A ring of 23 squares around 1/2 of a flux quantum

· A B C · ·
D E F G H ·
I J ○ K L M
N O P Q R S
T U · · V W

A flux f = 1/2 threads the hole ○, and the lettered unit squares are field-free, with Neumann walls. Bound the lowest eigenvalue λ₁ of the continuum magnetic Laplacian.

Bounds, including those on the difference between two levels, are rounded outwards (lower ones down, upper ones up). Gaps and that difference come from the printed bounds.

For an upper bound, let ψ have constant modulus, and let its phase change only across the strips from the hole to the outside: P of length 1; BF and IJ of length 2; KLM of length 3. They add like resistors, to Σ1/length = 7/3, so λ₁ ≤ π²/(23×7/3) ≤ 0.184.

From below, split ψ into its means on the squares and a remainder, which costs at least π². That gives 1/λ₁ ≤ 1/a + 1/π², where a is the lowest level of the squares' graph Laplacian, with the phase π on OP. Less 0.0555, that matrix has these Gaussian pivots:

square | neighbours | diagonal | pivot
A | B E | 1.9445 | 1.944
B | A C F | 2.9445 | 2.430
C | B G | 1.9445 | 1.533
D | E I | 1.9445 | 1.944
E | A D F J | 3.9445 | 2.778
F | B E G | 2.9445 | 1.843
G | C F H K | 3.9445 | 2.324
H | G L | 1.9445 | 1.514
I | D J N | 2.9445 | 2.284
J | E I O | 2.9445 | 1.670
K | G L Q | 2.9445 | 2.343
L | H K M R | 3.9445 | 2.539
M | L S | 1.9445 | 1.551
N | I O T | 2.9445 | 2.298
O | J N P U | 3.9445 | 2.516
P | O Q | 1.9445 | 1.547
Q | K P R | 2.9445 | 1.788
R | L Q S V | 3.9445 | 2.556
S | M R W | 2.9445 | 1.571
T | N U | 1.9445 | 1.331
U | O T | 1.9445 | 0.158
V | R W | 1.9445 | 1.374
W | S V | 1.9445 | 0.00097

All 23 are positive, so a > 0.0555 and λ₁ ≥ 0.0551. On Crouzeix–Raviart triangles of diameter h:

h | edges | Liu's bound | linear Ritz | gap/Ritz | time
1 | 152 | 0.0602 | 0.0768 | 22% | 30 ms
1/2 | 580 | 0.0646 | 0.0713 | 9.4% | 50 ms
1/4 | 2264 | 0.0665 | 0.0692 | 3.9% | 90 ms
1/8 | 8944 | 0.0672 | 0.0684 | 1.8% | 0.4 s

Given Liu's bound on a higher level, Lehmann–Goerisch with quartic elements encloses two.

f | graph bound | given | λ₁ | λ₂ | strips' bound
1/10 | 0.00286 | λ₃ ≥ 0.388 | 0.003548 to 0.003549 | 0.1836 to 0.1837 | 3π²/4025 ≤ 0.00736
1/5 | 0.0112 | λ₃ ≥ 0.392 | 0.01398 to 0.01399 | 0.1660 to 0.1661 | 12π²/4025 ≤ 0.0295
3/10 | 0.0248 | λ₃ ≥ 0.397 | 0.03059 to 0.03060 | 0.1413 to 0.1414 | 27π²/4025 ≤ 0.0663
2/5 | 0.0420 | λ₃ ≥ 0.4 | 0.05170 to 0.05171 | 0.1141 to 0.1142 | 48π²/4025 ≤ 0.118
9/20 | 0.0506 | λ₃ ≥ 0.401 | 0.06222 to 0.06223 | 0.1019 to 0.1020 | 243π²/16100 ≤ 0.149
1/2 | 0.0551 | λ₃ ≥ 0.401 | 0.06779 to 0.06780 | 0.09578 to 0.09580 | 3π²/161 ≤ 0.184

At f = 1/2 they avoid crossing by 0.0279 to 0.0281, and the lower quartic state has these probabilities, in percent and uncertified:

  · 3.8 4.8 5.8   ·   ·
1.9 2.7 4.3 5.9 7.1   ·
1.0 0.9   ○ 5.6 7.3 8.5
0.4 0.1 0.9 4.4 7.5 8.9
0.2 0.1   ·   · 8.6 9.3